Order of two Bloch levels at Γ in a body-centred orthorhombic lattice with space group Ibam

A particle in the infinite continuum has H = −∇² + V, with

V = −0.5 C₁ − 0.2 C₂ − 0.4 C₃
C₁ = cos x cos y
C₂ = cos 2x
C₃ = sin x sin 2y cos z

The coordinates are the phases bᵢ·r of the conventional cell's reciprocal basis, so ∇² = ∂x² + 1.5∂y² + 2∂z², with energies in units of ħ²b₁²/2m. Reciprocal vectors G = (h, j, l) have integer entries with h + j + l even, and |G|² = h² + 1.5j² + 2l².

At Bloch vector k = (0, 0, 0), sector A is even under (x, y, z) → (−x, y, z + π) and (−x, y, −z + π), and odd under (x, −y, z + π). Sector B is even under (−x, −y, −z), and odd under (−x, y, z + π) and (x, −y, z + π). Bound their lowest levels, E_A and E_B, and Δ = E_B − E_A.

Bounds and percentage ranges are rounded outwards (lower limits down, upper ones up). Percentages, and bounds on Δ for this V, come from the printed numbers.

Term by term V ≥ −(0.5×1 + 0.2×1 + 0.4×1) = −1.1, and subdividing the cell proves V ≥ v = −0.701.

Sector A has symmetrized waves of kinetic energy 2.5, 3, 6, …, of which nine are needed.

function | kinetic energy t | mean square
f₁ = cos x sin y | 2.5 | 1/4
f₂ = sin x cos z | 3 | 1/4
f₃ = sin 2y | 6 | 1/2
f₄ = sin 2x cos y cos z | 7.5 | 1/8
f₅ = cos 2x sin 2y | 10 | 1/4
f₆ = cos 3x sin y | 10.5 | 1/4
f₇ = cos x sin 3y | 14.5 | 1/4
f₈ = sin 2x cos 3y cos z | 19.5 | 1/8
f₉ = sin x cos 4y cos z | 27 | 1/8

C₁f₁ = (1/4) f₃ + (1/4) f₅
C₂f₁ = (1/2) f₁ + (1/2) f₆
C₃f₁ = (1/4) f₄ − (1/4) f₈
Vf₁ = −0.1 f₁ − 0.125 f₃ − 0.1 f₄ − 0.125 f₅ − 0.1 f₆ + 0.1 f₈
C₁f₃ = (1/2) f₁ + (1/2) f₇
C₂f₃ = f₅
C₃f₃ = (1/2) f₂ − (1/2) f₉
Vf₃ = −0.25 f₁ − 0.2 f₂ − 0.2 f₅ − 0.25 f₇ + 0.2 f₉

So f₁ has energy θ = 2.5 − 0.1 = 2.4, and squared couplings (after normalization) w₃ = 0.125²×2 = 0.03125, w₄ = 0.1²/2 = 0.005, w₅ = 0.125² = 0.015625, w₆ = 0.1² = 0.01 and w₈ = 0.1²/2 = 0.005. Orthogonal to f₁ and f₃, H ≥ t + v ≥ 3 − 0.701 = 2.299. So E = 2.293 is a lower bound if the Schur complement of H − E on f₁ and f₃ is nonnegative. Each other function lowers that by at most the product of its couplings over t + v − E, which leaves 1/4 × [[a, b], [b, c]], with
a = 0.107 − 0.005/4.506 − 0.015625/7.006 − 0.01/7.506 − 0.005/16.506 ≥ 0.102
c = 7.414 − 0.04/0.006 − 0.04/7.006 − 0.0625/11.506 − 0.02/24.006 ≥ 0.7353
|b| = |−0.25 − 0.025/7.006| ≤ 0.2536
As a > 0 and ac ≥ b², E_A ≥ 2.293. From above, f₁ + u f₃ has energy (2.4 − 0.5 u + 12 u²)/(1 + 2 u²), and u = 0.035 gives E_A ≤ 2.392.

Sector B starts at t = 2.5, 3, 3.5, …, of which twelve are needed.

function | t | mean square
g₁ = sin x sin y | 2.5 | 1/4
g₂ = cos x cos z | 3 | 1/4
g₃ = cos y cos z | 3.5 | 1/4
g₄ = cos 2x cos y cos z | 7.5 | 1/8
g₅ = cos x cos 2y cos z | 9 | 1/8
g₆ = sin 2x sin 2y | 10 | 1/4
g₇ = sin 3x sin y | 10.5 | 1/4
g₈ = sin x sin y cos 2z | 10.5 | 1/8
g₉ = sin x sin 3y | 14.5 | 1/4
g₁₀ = cos 3y cos z | 15.5 | 1/4
g₁₁ = cos 2x cos 3y cos z | 19.5 | 1/8
g₁₂ = sin x sin 3y cos 2z | 22.5 | 1/8

C₁g₁ = (1/4) g₆
C₂g₁ = −(1/2) g₁ + (1/2) g₇
C₃g₁ = (1/4) g₃ − (1/4) g₄ − (1/4) g₁₀ + (1/4) g₁₁
Vg₁ = 0.1 g₁ − 0.1 g₃ + 0.1 g₄ − 0.125 g₆ − 0.1 g₇ + 0.1 g₁₀ − 0.1 g₁₁
C₁g₃ = (1/2) g₂ + (1/2) g₅
C₂g₃ = g₄
C₃g₃ = (1/4) g₁ + (1/4) g₈ + (1/4) g₉ + (1/4) g₁₂
Vg₃ = −0.1 g₁ − 0.25 g₂ − 0.2 g₄ − 0.25 g₅ − 0.1 g₈ − 0.1 g₉ − 0.1 g₁₂

Here θ = 2.5 + 0.1 = 2.6, and w₃ = 0.1² = 0.01, w₄ = 0.1²/2 = 0.005, w₆ = 0.125² = 0.015625, w₇ = 0.1² = 0.01, w₁₀ = 0.1² = 0.01 and w₁₁ = 0.1²/2 = 0.005. Keeping g₁ and g₃, with E = 2.247 below 3 − 0.701:
a = 0.353 − 0.005/4.552 − 0.015625/7.052 − 0.01/7.552 − 0.01/12.552 − 0.005/16.552 ≥ 0.3472
c = 1.253 − 0.0625/0.052 − 0.02/4.552 − 0.03125/6.052 − 0.005/7.552 − 0.01/11.552 − 0.005/19.552 ≥ 0.0397
|b| = |−0.1 + 0.01/4.552| ≤ 0.0979
As a > 0 and ac ≥ b², E_B ≥ 2.247. From above, g₁ + u g₃ has energy (2.6 − 0.2 u + 3.5 u²)/(1 + u²), and u = 0.11 gives E_B ≤ 2.590.

So far −0.145 ≤ Δ ≤ 0.297, which leaves the order open. Now let P project on a sector's n functions of least kinetic energy, listed above or not. Ritz's upper bound ignores the rest. Schur's lower bound keeps the couplings to them, but lowers V to −0.701 among them. Aronszajn's lowers W = V + 0.701 ≥ 0 to WP(PWP)⁻¹PW, and also bounds the second level, which Temple's inequality needs.

sector | n | Ritz (upper) | Schur | Aronszajn | Temple | (upper − best lower)/splitting | time
A | 1 | 2.40 | 2.29 | 2.29 | no bound | 57% | 5 ms
A | 3 | 2.3913 | 2.3859 | 2.3860 | 2.3370 | 2.7% | 5 ms
A | 8 | 2.38674 | 2.38642 | 2.38642 | 2.37944 | 0.16% | 5 ms
A | 18 | 2.3864386 | 2.3864374 | 2.3864374 | 2.3863988 | 0.00062% | 5 ms
B | 1 | 2.60 | 2.29 | 2.29 | no bound | 159% | 5 ms
B | 3 | 2.5861 | 2.5805 | 2.5805 | 2.3788 | 2.9% | 5 ms
B | 8 | 2.5821 | 2.5809 | 2.5809 | 2.5140 | 0.62% | 5 ms
B | 18 | 2.5809781 | 2.5809714 | 2.5809714 | 2.5803840 | 0.0034% | 6 ms
B | 40 | 2.58097177 | 2.58097171 | 2.58097171 | 2.58096365 | 3.1×10⁻⁵% | 9 ms

Hence 0.19453311 ≤ Δ ≤ 0.19453437, and A is lower. Among all the levels at this k (uncertified), E_A is band 2 and E_B is band 5.

First-order perturbation theory gives Δ = 0.2. Second order gives 2.4 − 0.03125/3.5 − 0.005/5 − 0.015625/7.5 − 0.01/8 − 0.005/17 ≈ 2.386444 for A, which is provably too high, by 0.0027% to 0.0034% of |Δ|. For B it gives 2.6 − 0.01/1 − 0.005/5 − 0.015625/7.5 − 0.01/8 − 0.01/13 − 0.005/17 ≈ 2.584603, which is provably too high, by about 1.9% of |Δ|.

By Hellmann–Feynman, ⟨C⟩ is a level's slope in that term's amplitude. The means in the converged states are uncertified, and the last column is proved.

term | mean in f₁ | in state A | in g₁ | in state B | Δ without the term
C₁ | 0 | 0.04 | 0 | 0.02 | [0.188, 0.189]
C₂ | 1/2 | 0.51 | −1/2 | −0.47 | [−0.00293, −0.00292]
C₃ | 0 | 0.01 | 0 | 0.08 | [0.208, 0.209]

Removing C₂ reverses the order.